The head of the 3 ← 0 band of ³⁴S¹⁹F⁺

For the ³Σ⁻ state of ³⁴S¹⁹F⁺, with electron spin ignored, let ρ = r/(1.512 Å) > 0 be the scaled bond length and z = 1 − 1/ρ. At rotational quantum number J, in cm⁻¹,

H_J = 0.6052(−d²/dρ² + J(J + 1)/ρ²) + V, V = 424900z² − 457000z³ − 592000z⁴ − 1201000z⁵ + 15000000z⁶.

The constant B = 0.6052 belongs to the reduced mass 12.184 u. V was fitted to CCSD(T)/def2-TZVPP energies from 1.33 to 1.82 Å (rms error 6 cm⁻¹ about its unrounded minimum) and made to keep a single well outside that range; the rounded numbers define H_J.

Its eigenvalues are E(v, J), v = 0, 1, …. The R branch has lines R(J) = E(3, J + 1) − E(0, J). Find a J at which they stop rising and turn back, and prove it. All claims are about this model, not about experiment.

Bounds, including derived ones, are rounded outwards (lower ones down, upper ones up). Widths come from the rounded bounds, not all of which are printed.

An uncertified grid solution has rotational constants B₀ = 0.60293 and B₃ = 0.58903. With m = J + 1 the lines are then near 2967.58 + 1.19196m − 0.0139m², highest at J ≈ 41.9. The centrifugal term −4Dm³, with D = 0.6052²/424900 = 8.62×10⁻⁷, moves this to 41.2, and the grid's own lines peak at J = 41. A proof needs opposite signs for

R(41) − R(40) = E(3, 42) − E(3, 41) − E(0, 41) + E(0, 40),
R(42) − R(41) = E(3, 43) − E(3, 42) − E(0, 42) + E(0, 41).

Upper bounds alone decide neither. Sharp lower bounds up to v = 3 need a rough one on v = 4. Sturm's theorem gives V ≥ 319000(z − 0.0023)² − 7 on z < 1. This Kratzer potential has the exact levels 319000·0.9977²·(1 − g/n²) − 7, with g = 319000/0.6052 = 527098.480 and n = v + ½ + √(g + (J + ½)²). Hence E(4, 40) ≥ 4859 (n = 731.644229), E(4, 41) ≥ 4908 (n = 731.700612), E(4, 42) ≥ 4957 (n = 731.758365) and E(4, 43) ≥ 5008 (n = 731.817489).

At J = 42, the 4 functions ρ^(822.4 + k) exp(−813ρ), k = 0, 1, 2, 3, have Ritz values θ = 1591.483, 2585.216, 3566.585, 4535.903, rounded up. The residuals (H − θᵢ)φᵢ of the Ritz vectors have the Gram matrix

G ≈ [40.5067, −217.880, 16.8934, 9.40257; −217.880, 1198.41, −355.612, 160.371; 16.8934, −355.612, 3037.38, −834.450; 9.40257, 160.371, −834.450, 5923.02].

The distances to 4957 are d = 3365.52, 2371.78, 1390.42, 421.098. Lehmann's lower bounds are the eigenvalues of the matrix form of Temple's formula,

θᵢδᵢⱼ − Gᵢⱼ/√(dᵢdⱼ) ≈ [1591.470, 0.077, −0.008, −0.008; 0.077, 2584.710, 0.196, −0.160; −0.008, 0.196, 3564.400, 1.091; −0.008, −0.160, 1.091, 4521.836],

namely E(0, 42) ≥ 1591.470, E(1, 42) ≥ 2584.710, E(2, 42) ≥ 3564.399 and E(3, 42) ≥ 4521.837.

The table's first two rows take their upper bounds from ρ^822.4 to ρ^825.4, times exp(−813ρ), and each later row adds one power at either end. Widths of enclosures are relative to 2B = 1.2104, the spacing of lines near the band's origin. Bounds that are not printed are kept to 6 decimals. Lehmann's times leave out optimizing the Kratzer potential and the exponents.

lower bounds | width of E(0, 42) | width of E(3, 42) | R(41) − R(40) | R(42) − R(41) | time
Kratzer | 6560% | 35900% | [−514, 514] | [−514, 514] | 200 ms
Lehmann, 4 functions | 1.1% | 1160% | [−15, 15] | [−15, 15] | 30 ms
Lehmann, 6 functions | 0.0031% | 1130% | [−14, 14] | [−14, 14] | 30 ms
Lehmann, 8 functions | 8.3×10⁻⁵% | 2.2% | [−0.012, 0.042] | [−0.041, 0.013] | 30 ms
Lehmann, 10 functions | 8.3×10⁻⁵% | 0.13% | [0.0133, 0.0164] | [−0.0159, −0.0126] | 50 ms
Lehmann, 12 functions | 8.3×10⁻⁵% | 0.0018% | [0.014866, 0.014911] | [−0.014183, −0.014136] | 40 ms

Both signs are first decided with 10 functions. The last row gives

J | E(0, J) | E(3, J + 1) | R(J)
40 | [1491.880027, 1491.880028] | [4484.661303, 4484.661324] | [2992.781275, 2992.781297]
41 | [1541.082021, 1541.082022] | [4533.878185, 4533.878207] | [2992.796163, 2992.796186]
42 | [1591.471984, 1591.471985] | [4584.253988, 4584.254011] | [2992.782003, 2992.782027]

So the R branch of ³⁴S¹⁹F⁺ turns back at J = 41, about 25.2 cm⁻¹ above the band's origin. The rigid estimate 41.9 is 1 line too late, and the corrected one, 41.2, names the right line.

Gaps and ratios use the printed bounds unless stated. Intermediate decimals and uncertified values are each rounded from full precision.